Rabi model with a Stark term: bounds on ⟨a†a⟩

A doublet (σz = ±1, σ₊ = σ₋† = |↑⟩⟨↓|) couples to an untruncated oscillator a. In units of a's quantum,
H = a†a + 0.25σz + 0.1σz a†a + (a + a†)(σ₊ + σ₋).
Enclose ⟨a†a⟩ in the lowest of the states that H connects to |0,↑⟩ (no quanta).

Bounds are rounded outwards (lower ones down, upper ones up), and pivots are rounded down. Widths come from the printed numbers.

aσ₋ annihilates |0,↑⟩, and a†σ₋ and a†σ₊ alternately generate |0,↑⟩, |1,↓⟩, |2,↑⟩, |3,↓⟩, |4,↑⟩, …. In this chain d(n) = ⟨n|H|n⟩ and β(n) = ⟨n−1|H|n⟩², counting sites from 0.
|2j,↑⟩: d(2j) = 2j + 0.25 + 0.1(2j) = 2.2j + 0.25, β(2j) = 2j.
|2j+1,↓⟩: d(2j+1) = (2j+1) − 0.25 − 0.1(2j+1) = 1.8j + 0.65, β(2j+1) = 2j+1.
Thus d = 0.25, 0.65, 2.45, 2.45, 4.65, 4.25, 6.85, 6.05, … and β = 0, 1, 2, 3, 4, 5, 6, 7, ….

The lowest state is a trial state for H + εa†a, whose lowest level therefore obeys E(ε) ≤ E(0) + ε⟨a†a⟩. So E(0) is needed from above, and E(±ε) from below. The state ψ = (158, −200, 123, −83, 37, −19, 7, −2) has Σψ² = 88765 and Σdψ² = 6241 + 26000 + 37066.05 + 16878.05 + 6365.85 + 1534.25 + 335.65 + 24.2 = 94445.05, and the links subtract 2(31600√1 + 24600√2 + 10209√3 + 3071√4 + 703√5 + 133√6 + 14√7) ≥ 184297.8, so ⟨H⟩ ≤ (94445.05 − 184297.8)/88765 ≤ −1.0122. Its own value of a†a, (40000 + 30258 + 20667 + 5476 + 1805 + 294 + 28)/88765 ≈ 1.11, is no bound.

For ε = 0.05, d(2j) = 2.3j + 0.25 and d(2j+1) = 1.9j + 0.7. For any weight q > 0, a link can lower the energy by at most qψ(n)² + (β/q)ψ(n−1)², by a completed square. So H ≥ diag R, with R(n) = d(n) − q(n) − β(n+1)/q(n+1) and q(0) = 0. The weights q(2j) = 0.625(2j) and q(2j+1) = 0.625(2j+1) give
R(2j) = 2.3j + 0.25 − 0.625(2j) − 1.6 = 1.05j − 1.35,
R(2j+1) = 1.9j + 0.7 − 0.625(2j+1) − 1.6 = 0.65j − 1.525.
Beyond site 7, R(n) ≥ R(9) = 1.075 ≥ x = −0.9594, so there the pivots of H − x, eliminated inwards by p(n) = d(n) − x − β(n+1)/p(n+1), are at least q(n). From q(8) = 5, rounding down:
p(7): 7.3594 − 8/5 → 5.7594
p(6): 8.1094 − 7/5.7594 → 6.8939
p(5): 5.4594 − 6/6.8939 → 4.589
p(4): 5.8094 − 5/4.589 → 4.7198
p(3): 3.5594 − 4/4.7198 → 2.7119
p(2): 3.5094 − 3/2.7119 → 2.4031
p(1): 1.6594 − 2/2.4031 → 0.8271
p(0): 1.2094 − 1/0.8271 → 0.0003
All are positive, so E(0.05) ≥ −0.9594.

For ε = −0.05, d(2j) = 2.1j + 0.25 and d(2j+1) = 1.7j + 0.6. The same q gives R(2j) = 0.85j − 1.35 and R(2j+1) = 0.45j − 1.625. Beyond site 7, R(n) ≥ R(9) = 0.175 ≥ x = −1.0703, and from q(8) = 5:
p(7): 6.7703 − 8/5 → 5.1703
p(6): 7.6203 − 7/5.1703 → 6.2664
p(5): 5.0703 − 6/6.2664 → 4.1128
p(4): 5.5203 − 5/4.1128 → 4.3045
p(3): 3.3703 − 4/4.3045 → 2.441
p(2): 3.4203 − 3/2.441 → 2.1912
p(1): 1.6703 − 2/2.1912 → 0.7575
p(0): 1.3203 − 1/0.7575 → 0.0001
So E(−0.05) ≥ −1.0703.

Hence ⟨a†a⟩ ≥ (−0.9594 + 1.0122)/0.05 = 1.056 and ⟨a†a⟩ ≤ (−1.0122 + 1.0703)/0.05 = 1.162. With more digits in the energies, and ⟨a†a⟩ ≈ 1.11 as the scale:
last site kept | ε | lower | upper | width/⟨a†a⟩
3 | ±0.1 | −0.10 | 2.71 | 2.5
3 | ±0.01 | −11.8 | 14.4 | 24
3 | ±0.001 | −130 | 132 | 236
7 | ±0.1 | 1.02 | 1.22 | 0.18
7 | ±0.01 | 1.082 | 1.132 | 0.045
7 | ±0.001 | 0.95 | 1.27 | 0.29
13 | ±0.1 | 1.02 | 1.21 | 0.17
13 | ±0.01 | 1.097 | 1.116 | 0.017
13 | ±0.001 | 1.1054 | 1.1073 | 0.0017

The curvature −E″(0) ≈ 1.8 adds about 1.8|ε| to the width at small ε, while errors in the energies are divided by |ε|. From the row with last site 13 and ε = ±0.001, 1.1054 ≤ ⟨a†a⟩ ≤ 1.1073.